Contact forces on a line: energy bounds for AAB, AAC and AABC with masses 2 : 1 : 4

Particles on a continuous line, at zero total momentum, have H = Σpᵢ²/2mᵢ − Σgᵢⱼ δ(xᵢ − xⱼ), with ħ = 1, masses m_A = 2, m_B = 1 and m_C = 4, and couplings g_AA = −1, g_AB = 4, g_AC = 3 and g_BC = −1. Like particles are bosons. Bound the bottom E of the spectrum of AAB, AAC and AABC, and test its stability.

Bounds given as decimals are rounded outwards (lower ones down, upper ones up), and decimal values of ε down. Percentages come from the printed numbers.

Pairs. If the kinetic energy is shared out as Σaᵢⱼpᵢⱼ², with pᵢⱼ conjugate to xᵢ − xⱼ, each attractive pair contributes at least −g²/4a. With μ the reduced mass, the naive a = 1/[2μ(N − 1)], for N particles, drops the pairs' overall motion, and Hall and Post's a = (mᵢ + mⱼ)/(2μΣm) does not. Their optimized version also mixes spectators' momenta into each pᵢⱼ (particles are numbered alphabetically). Percentages are gaps to the best upper bound, relative to its size.
For AAB, the attractive pairs AB get a = 3/8 and E ≥ 2 × (−32/3) = −64/3 (117%), or a = 9/20 and E ≥ 2 × (−80/9) = −160/9 (80%). With p₁₃ = (p₁ − p₃)/2 − (2/17)p₂, the shares can be a = 0.65414, rounded down, and E ≥ −12.230 (24%).
For AAC, the attractive pairs AC get a = 3/16 and E ≥ 2 × (−12) = −24 (136%), or a = 9/32 and E ≥ 2 × (−8) = −16 (57%). With p₁₃ = (p₁ − p₃)/2 − (21/64)p₂, the shares can be a = 0.36408, rounded down, and E ≥ −12.36 (21%).
For AABC, the attractive pairs AB and AC get a = (1/4, 1/8) and E ≥ 2 × (−16) + 2 × (−18) = −68 (200%), or a = (1/4, 1/4) and E ≥ 2 × (−16) + 2 × (−9) = −50 (121%). With p₁₃ = (p₁ − p₃)/2 + (5/84)p₂ + (4/21)p₄ and p₁₄ = (p₁ − p₄)/2 − (45/206)p₂ − (1/206)p₃, the shares can be a = (0.5035, 0.2946), rounded down, and E ≥ −31.17 (38%).

Orderings. Cut space into the orderings of the particles, and split each contact's g into shares y and y′ for the two orderings that meet there. In one ordering, give the particles numbers u that step up by y from left to right. Completing the squares |∂ᵢΨ + 2mᵢuᵢΨ|², with Σmu shifted to 0, absorbs those shares and leaves the energy ε = −2[Σmu² − (Σmu)²/Σm], so E ≥ min ε. One choice is y = g/2. Another is Barta's, 2mᵢuᵢ = −∂ᵢ ln ψ for ψ = exp(−Σκᵢⱼ|xᵢ − xⱼ|) with κ = μg, and then ε is ψ's local energy. Mirror images are counted together.
For AAB, κ = −1 (AA) and 8/3 (AB).
ordering | ε for y = g/2 | 2mu from ψ | its ε
AAB | −27/5 | −5/3, −11/3, 16/3 | −329/18
ABA | −32 | −5/3, 0, 5/3 | −25/18
Halving is limited by ABA, where u = (0, 2, 4) and E ≥ −2[36 − 10²/5] = −32 (225%). Barta's choice is limited by AAB, and gives E ≥ −329/18 (86%).
For AAC, κ = −1 (AA) and 4 (AC).
ordering | ε for y = g/2 | 2mu from ψ | its ε
AAC | −27/4 | −3, −5, 8 | −33/2
ACA | −18 | −3, 0, 3 | −9/2
Halving is limited by ACA, where u = (0, 3/2, 3) and E ≥ −2[27 − 12²/8] = −18 (77%). Barta's choice is limited by AAC, and gives E ≥ −33/2 (62%).
For AABC, κ = −1 (AA), 8/3 (AB), 4 (AC) and −4/5 (BC).
ordering | ε for y = g/2 | 2mu from ψ | its ε
AABC | −9 | −17/3, −23/3, 92/15, 36/5 | −4321/90
AACB | −61/9 | −17/3, −23/3, 44/5, 68/15 | −3841/90
ABAC | −778/9 | −17/3, 4/5, −7/3, 36/5 | −1457/90
ABCA | −166/9 | −17/3, 4/5, −4/5, 17/3 | −1481/90
ACAB | −358/9 | −17/3, 4/5, 1/3, 68/15 | −1657/90
BAAC | −151/9 | −68/15, −1/3, −7/3, 36/5 | −1633/90
Halving is limited by ABAC, where u = (0, 2, 4, 11/2) and E ≥ −2[157 − 32²/9] = −778/9 (282%). Barta's choice is limited by AABC, and gives E ≥ −4321/90 (112%).

Best shares. Maximizing min ε, with y + y′ ≥ g at each contact, is a convex problem, whose solution is rounded here. The last column compares its multipliers with the orderings' probabilities in the best one-term trial state, each rounded so that they add up to 1. For AAB:
ordering | y | ε | probability
AAB | −0.5, 2.82 | −11.068 | 0.696 / 0.552
ABA | 1.18, 1.18 | −11.140 | 0.304 / 0.448
So E ≥ −11.140, and with six decimals in y, E ≥ −11.090 (13%, 0.04 s).
For AAC:
ordering | y | ε | probability
AAC | −0.5, 1.84 | −10.62 | 0.592 / 0.493
ACA | 1.16, 1.16 | −10.77 | 0.408 / 0.507
So E ≥ −10.77, and with six decimals in y, E ≥ −10.68 (4.9%, <0.01 s).
For AABC:
ordering | y | ε | probability
AABC | −0.5, 3.66, −1.75 | −23.36 | 0.122 / 0.078
AACB | −0.5, 2.32, 0.75 | −23.31 | 0.167 / 0.124
ABAC | 1.39, 0.34, 1.19 | −23.33 | 0.132 / 0.156
ABCA | 2.08, −0.5, 1.81 | −23.39 | 0.168 / 0.191
ACAB | 1.45, 0.68, 1.92 | −23.53 | 0.229 / 0.249
BAAC | 2.61, −0.5, 1.55 | −23.37 | 0.182 / 0.202
So E ≥ −23.53, and with six decimals in y, E ≥ −23.40 (3.3%, 0.02 s).

Upper bounds. The state exp(−Σ c × gap between neighbours) is continuous if each rate c depends only on the two groups that the gap separates, and an ordering then has weight Π1/c, as does its mirror image.
For AAB, ψ has c = 5/3 (A|AB) and 16/3 (B|AA), and the weighted mean of its ε gives E ≤ −205/26. Rates (2.9, 4.7) give −9.575, and a sum of six such terms gives −9.852 (0.2 s).
For AAC, ψ has c = 3 (A|AC) and 8 (C|AA), and the weighted mean of its ε gives E ≤ −135/14. Rates (3.6, 7.4) give −10.08, and a sum of six such terms gives −10.18 (0.2 s).
For AABC, ψ has c = 17/3 (A|ABC), 68/15 (B|AAC), 36/5 (C|AAB), 40/3 (AA|BC) and 73/15 (AB|AC), and the weighted mean of its ε gives E ≤ −21.68. Rates (6.1, 4.7, 7.5, 12, 6) give −22.32, and a sum of six such terms gives −22.65 (2.0 s).

Result. The same method bounds the fragments, whose energies are the break-up thresholds. For AAB, −11.090 ≤ E ≤ −9.852. The thresholds obey E(AB) ≥ −16/3 and E(AA) ≥ 0, so AAB is stable by at least 4.5. For AAC, −10.68 ≤ E ≤ −10.18. The thresholds obey E(AC) ≥ −6 and E(AA) ≥ 0, so AAC is stable by at least 4.1. For AABC, −23.40 ≤ E ≤ −22.65. The thresholds obey E(AC) + E(AB) ≥ −11.34, E(AAB) ≥ −11.09, E(AAC) ≥ −10.68 and E(ABC) ≥ −10.67, and the rest are no lower than the last, so AABC is stable by at least 11.